A sum of squares for free fermions on a star with four arms

The c are fermion operators, and n = c†c. There are N particles. Enclose the lowest eigenvalue E₀ of
  (a) H = −(c†₁c₂ + c†₁c₃ + c†₁c₄ + c†₁c₅ + h.c.); N = 3
  (b) H = −4n₁ − (c†₁c₂ + c†₁c₃ + c†₁c₄ + c†₁c₅ + h.c.); N = 2
  (c) H = −(c†₁c₂ + c†₁c₃ + c†₁c₄ + c†₁c₅ + h.c.); N = 2

Bounds are rounded outwards (lower ones down, upper ones up). Unless stated otherwise, percentages come from the rounded numbers as printed.

(a) The aim is to write the energy as a constant plus squares A†A, whose means cannot be negative. H is unchanged by complex conjugation and the site permutations (2 3 4 5) and (2 3). Average the ground state over the group that these generate, and write ≃ between operators that then have equal means. Then H ≃ −8c†₁c₂. Take
  A₁ = 2c₁ − c₂ − c₃ − c₄ − c₅
    A₁†A₁ = 4n₁ + n₂ + n₃ + n₄ + n₅ − (2c†₁c₂ + 2c†₁c₃ + 2c†₁c₄ + 2c†₁c₅ − c†₂c₃ − c†₂c₄ − c†₂c₅ − c†₃c₄ − c†₃c₅ − c†₄c₅ + h.c.) ≃ 4n₁ + 4n₂ − 16c†₁c₂ + 12c†₂c₃
  A₂ = 2c†₁ + c†₂ + c†₃ + c†₄ + c†₅
    A₂†A₂ = 8 − 4n₁ − n₂ − n₃ − n₄ − n₅ − (2c†₁c₂ + 2c†₁c₃ + 2c†₁c₄ + 2c†₁c₅ + c†₂c₃ + c†₂c₄ + c†₂c₅ + c†₃c₄ + c†₃c₅ + c†₄c₅ + h.c.) ≃ 8 − 4n₁ − 4n₂ − 16c†₁c₂ − 12c†₂c₃
Let W = A₁†A₁ + A₂†A₂, and compare it with the energy term by term:
operator | coefficient in W | in 4H
c†₁c₂ | −16 − 16 = −32 | −32
n₁ | 4 − 4 = 0 | 0
n₂ | 4 − 4 = 0 | 0
c†₂c₃ | 12 − 12 = 0 | 0
1 | 8 | 0
So 4H ≃ W − 8. As ⟨W⟩ ≥ 0, E₀ ≥ −2.

For an upper bound, take the state (unnormalized; a ket lists its sites' occupations, and its own creation operators stand in the order of those sites):
  4|11100⟩ − 3|11010⟩ − |11001⟩ + 3|10110⟩ + |10101⟩ + 5|01110⟩ + 3|01101⟩ − |01011⟩ + |00111⟩ on sites 1, 2, 3, 4 and 5, with ⟨c†₁c₂⟩ = ⟨c†₁c₃⟩ = ⟨c†₁c₄⟩ = ⟨c†₁c₅⟩ = 1/4
This gives −8·(1/4) = −2 from the hopping. So ⟨H⟩ = −2. The bounds meet, so E₀ = −2.

(b) Average as before. Then H ≃ −4n₁ − 8c†₁c₂. Take
  A₁ = c₁ − c₂ − c₃ − c₄ − c₅
    A₁†A₁ = n₁ + n₂ + n₃ + n₄ + n₅ − (c†₁c₂ + c†₁c₃ + c†₁c₄ + c†₁c₅ − c†₂c₃ − c†₂c₄ − c†₂c₅ − c†₃c₄ − c†₃c₅ − c†₄c₅ + h.c.) ≃ n₁ + 4n₂ − 8c†₁c₂ + 12c†₂c₃
  A₂ = 5c†₁ + c†₂ + c†₃ + c†₄ + c†₅
    A₂†A₂ = 29 − 25n₁ − n₂ − n₃ − n₄ − n₅ − (5c†₁c₂ + 5c†₁c₃ + 5c†₁c₄ + 5c†₁c₅ + c†₂c₃ + c†₂c₄ + c†₂c₅ + c†₃c₄ + c†₃c₅ + c†₄c₅ + h.c.) ≃ 29 − 25n₁ − 4n₂ − 40c†₁c₂ − 12c†₂c₃
Let W = A₁†A₁ + A₂†A₂:
operator | in W | in 6H
c†₁c₂ | −8 − 40 = −48 | −48
n₁ | 1 − 25 = −24 | −24
n₂ | 4 − 4 = 0 | 0
c†₂c₃ | 12 − 12 = 0 | 0
1 | 29 | 0
So 6H ≃ W − 29. Thus E₀ ≥ −29/6 ≥ −4.8334.

For an upper bound, take the state:
  4|11000⟩ − 2|10100⟩ − |10010⟩ − |10001⟩ − |01100⟩ − |01010⟩ − |01001⟩ on sites 1, 2, 3, 4 and 5, with ⟨c†₁c₂⟩ = ⟨c†₁c₃⟩ = ⟨c†₁c₄⟩ = ⟨c†₁c₅⟩ = 4/25, ⟨n₁⟩ = 22/25
This gives −8·(4/25) = −32/25 from the hopping and −4·(22/25) = −88/25 from the site terms. So ⟨H⟩ = −24/5 = −4.8.

Hence −4.8334 ≤ E₀ ≤ −4.8, a gap of 2.6% of the energy that the trial state gains by hopping (1.28). Numerically (uncertified) E₀ ≈ −4.8284, so the upper bound has 85% of the slack. Of the unrounded lower bound's slack in the ground state, in shares rounded to add up, the squares in turn hold 85%, 15%.

(c) Average as before. Then H ≃ −8c†₁c₂. Take
  A₁ = 2c₁ − c₂ − c₃ − c₄ − c₅
    A₁†A₁ = 4n₁ + n₂ + n₃ + n₄ + n₅ − (2c†₁c₂ + 2c†₁c₃ + 2c†₁c₄ + 2c†₁c₅ − c†₂c₃ − c†₂c₄ − c†₂c₅ − c†₃c₄ − c†₃c₅ − c†₄c₅ + h.c.) ≃ 4n₁ + 4n₂ − 16c†₁c₂ + 12c†₂c₃
  A₂ = 2c†₁ + c†₂ + c†₃ + c†₄ + c†₅
    A₂†A₂ = 8 − 4n₁ − n₂ − n₃ − n₄ − n₅ − (2c†₁c₂ + 2c†₁c₃ + 2c†₁c₄ + 2c†₁c₅ + c†₂c₃ + c†₂c₄ + c†₂c₅ + c†₃c₄ + c†₃c₅ + c†₄c₅ + h.c.) ≃ 8 − 4n₁ − 4n₂ − 16c†₁c₂ − 12c†₂c₃
Let W = A₁†A₁ + A₂†A₂:
operator | in W | in 4H
c†₁c₂ | −16 − 16 = −32 | −32
n₁ | 4 − 4 = 0 | 0
n₂ | 4 − 4 = 0 | 0
c†₂c₃ | 12 − 12 = 0 | 0
1 | 8 | 0
So 4H ≃ W − 8. Thus E₀ ≥ −2.

For an upper bound, take the state:
  5|11000⟩ − 3|10100⟩ − |10010⟩ − |10001⟩ − 4|01100⟩ − 3|01010⟩ − 3|01001⟩ + |00110⟩ + |00101⟩ on sites 1, 2, 3, 4 and 5, with ⟨c†₁c₂⟩ = ⟨c†₁c₃⟩ = ⟨c†₁c₄⟩ = ⟨c†₁c₅⟩ = 1/4
This gives −8·(1/4) = −2 from the hopping. So ⟨H⟩ = −2. The bounds meet, so E₀ = −2.